Testing a local energy checked on a grid for a three-term power-law potential in three dimensions

(a) A particle in three dimensions has H = −∇² + V with V = r⁴ − 4r² − 16/r (ħ²/2m = 1). E₀ is its lowest energy. The ground state has no node, so work among radial states. Here ∇²ψ = ψ″ + 2ψ′/r, with weight r². Let C be the least value of Hξ/ξ at r = 1/2, 1, 3/2 and 2, where ξ > 0 has −ξ′/ξ = 3. Prove or refute the claim E₀ ≥ C.
(b) As in (a), with V = 4r⁴ − 4r² − 16/r and −ξ′/ξ = 3r + 1.
(c) As in (a), with V = 9r⁴ − 4r² − 16/r and −ξ′/ξ = 4r + 1.

Bounds are rounded outwards (lower ones down, upper ones up), and in the proof C is rounded towards E₀. Gaps and percentages come from the rounded numbers as printed.

(a) The local energy is r⁴ − 4r² − 16/r + 6/r − 9 = r⁴ − 4r² − 9 − 10/r, with the values
  r = 1/2: 1/16 − 1 − 9 − 20 = −479/16
  r = 1: 1 − 4 − 9 − 10 = −22
  r = 3/2: 81/16 − 9 − 9 − 20/3 = −941/48
  r = 2: 16 − 16 − 9 − 5 = −14
so C = −479/16 > −29.938. But at r = 1/6 it is 1/1296 − 1/9 − 9 − 60 = −89567/1296, which is lower, so Barta's inequality with ξ does not give C.

The state ψ = e^(−ar) has ⟨rⁿ⁺¹⟩/⟨rⁿ⟩ = (n + 3)/(2a), and kinetic energy a². So ⟨H⟩ = a² + 45/(2a⁴) − 12/a² − 16a, which has a minimum near a = 7.98, and a = 8 gives E₀ ≤ 64 + 45/8192 − 3/16 − 128 < −64.182. That is less than C, so the claim is false.

A valid lower bound. For real W(r), integrating ‖ψ′ + Wψ‖² by parts gives H = A†A + U, with A = d/dr + W and U = V + div W − W², where div W = W′ + 2W/r (it is enough to treat ψ that vanish near r = 0). As A†A ≥ 0, E₀ ≥ inf U, and a number lies under U if the difference can be written with no negative term. With W = br² + a, U = (1 − b²)r⁴ − (2ab + 4)r² + 4br − a² + (2a − 16)/r, and inf U is largest near a = 8.00 and b = −0.486. For W = 8 − r²/2,
  div W = 16/r − 2r and W² = r⁴/4 − 8r² + 64
  U = 3r⁴/4 + 4r² − 2r − 64
  U + 257/4 = 3r⁴/4 + 4r² − 2r + 1/4 = 4(r − 1/4)² + 3r⁴/4 ≥ 0
so E₀ ≥ −257/4 = −64.25.

So −64.250 ≤ E₀ ≤ −64.182, a gap of 0.11% of the kinetic energy (63.6). Numerically (uncertified) E₀ ≈ −64.1829. On the same scale the lower bound misses it by 0.11%, and the upper by 0.0014%. C = −29.9375 lies above the numerical E₀ by 54% of that scale.

(b) The local energy is 4r⁴ − 4r² − 16/r + (9 + 2/r) − (9r² + 6r + 1) = 4r⁴ − 13r² − 6r + 8 − 14/r, with the values
  r = 1/2: 1/4 − 13/4 − 3 + 8 − 28 = −26
  r = 1: 4 − 13 − 6 + 8 − 14 = −21
  r = 3/2: 81/4 − 117/4 − 9 + 8 − 28/3 = −58/3
  r = 2: 64 − 52 − 12 + 8 − 7 = 1
so C = −26. But at r = 1/5 it is 4/625 − 13/25 − 6/5 + 8 − 70 = −39821/625, which is lower, so Barta's inequality with ξ does not give C.

The state ψ = e^(−ar) has ⟨rⁿ⁺¹⟩/⟨rⁿ⟩ = (n + 3)/(2a), and kinetic energy a². So ⟨H⟩ = a² + 90/a⁴ − 12/a² − 16a, which has a minimum near a = 7.98, and a = 8 gives E₀ ≤ 64 + 45/2048 − 3/16 − 128 < −64.1655. That is less than C, so the claim is false.

A valid lower bound. With W = a, U = 4r⁴ − 4r² − a² + (2a − 16)/r, and inf U is largest near a = 8.00. For W = 8,
  div W = 16/r and W² = 64
  U = 4r⁴ − 4r² − 64
  U + 65 = 4r⁴ − 4r² + 1 = 4(r² − 1/2)² ≥ 0
so E₀ ≥ −65.

So −65.0000 ≤ E₀ ≤ −64.1655, a gap of 1.3% of the kinetic energy (63.7). Numerically (uncertified) E₀ ≈ −64.16601. On the same scale the lower bound misses it by 1.3%, and the upper by 0.00080%. C = −26 lies above the numerical E₀ by 60% of that scale.

(c) The local energy is 9r⁴ − 4r² − 16/r + (12 + 2/r) − (16r² + 8r + 1) = 9r⁴ − 20r² − 8r + 11 − 14/r, with the values
  r = 1/2: 9/16 − 5 − 4 + 11 − 28 = −407/16
  r = 1: 9 − 20 − 8 + 11 − 14 = −22
  r = 3/2: 729/16 − 45 − 12 + 11 − 28/3 = −469/48
  r = 2: 144 − 80 − 16 + 11 − 7 = 52
so C = −407/16 = −25.4375. But at r = 1/5 it is 9/625 − 4/5 − 8/5 + 11 − 70 = −38366/625, which is lower, so Barta's inequality with ξ does not give C.

The state ψ = e^(−ar) has ⟨rⁿ⁺¹⟩/⟨rⁿ⟩ = (n + 3)/(2a), and kinetic energy a². So ⟨H⟩ = a² + 405/(2a⁴) − 12/a² − 16a, which has a minimum near a = 7.99, and a = 8 gives E₀ ≤ 64 + 405/8192 − 3/16 − 128 < −64.1380. That is less than C, so the claim is false.

A valid lower bound. With W = a, U = 9r⁴ − 4r² − a² + (2a − 16)/r, and inf U is largest near a = 8.00. For W = 8,
  div W = 16/r and W² = 64
  U = 9r⁴ − 4r² − 64
  U + 580/9 = 9r⁴ − 4r² + 4/9 = 9(r² − 2/9)² ≥ 0
so E₀ ≥ −580/9 > −64.4445.

So −64.4445 ≤ E₀ ≤ −64.1380, a gap of 0.48% of the kinetic energy (63.8). Numerically (uncertified) E₀ ≈ −64.13827. On the same scale the lower bound misses it by 0.48%, and the upper by 0.00042%. C = −25.4375 lies above the numerical E₀ by 61% of that scale.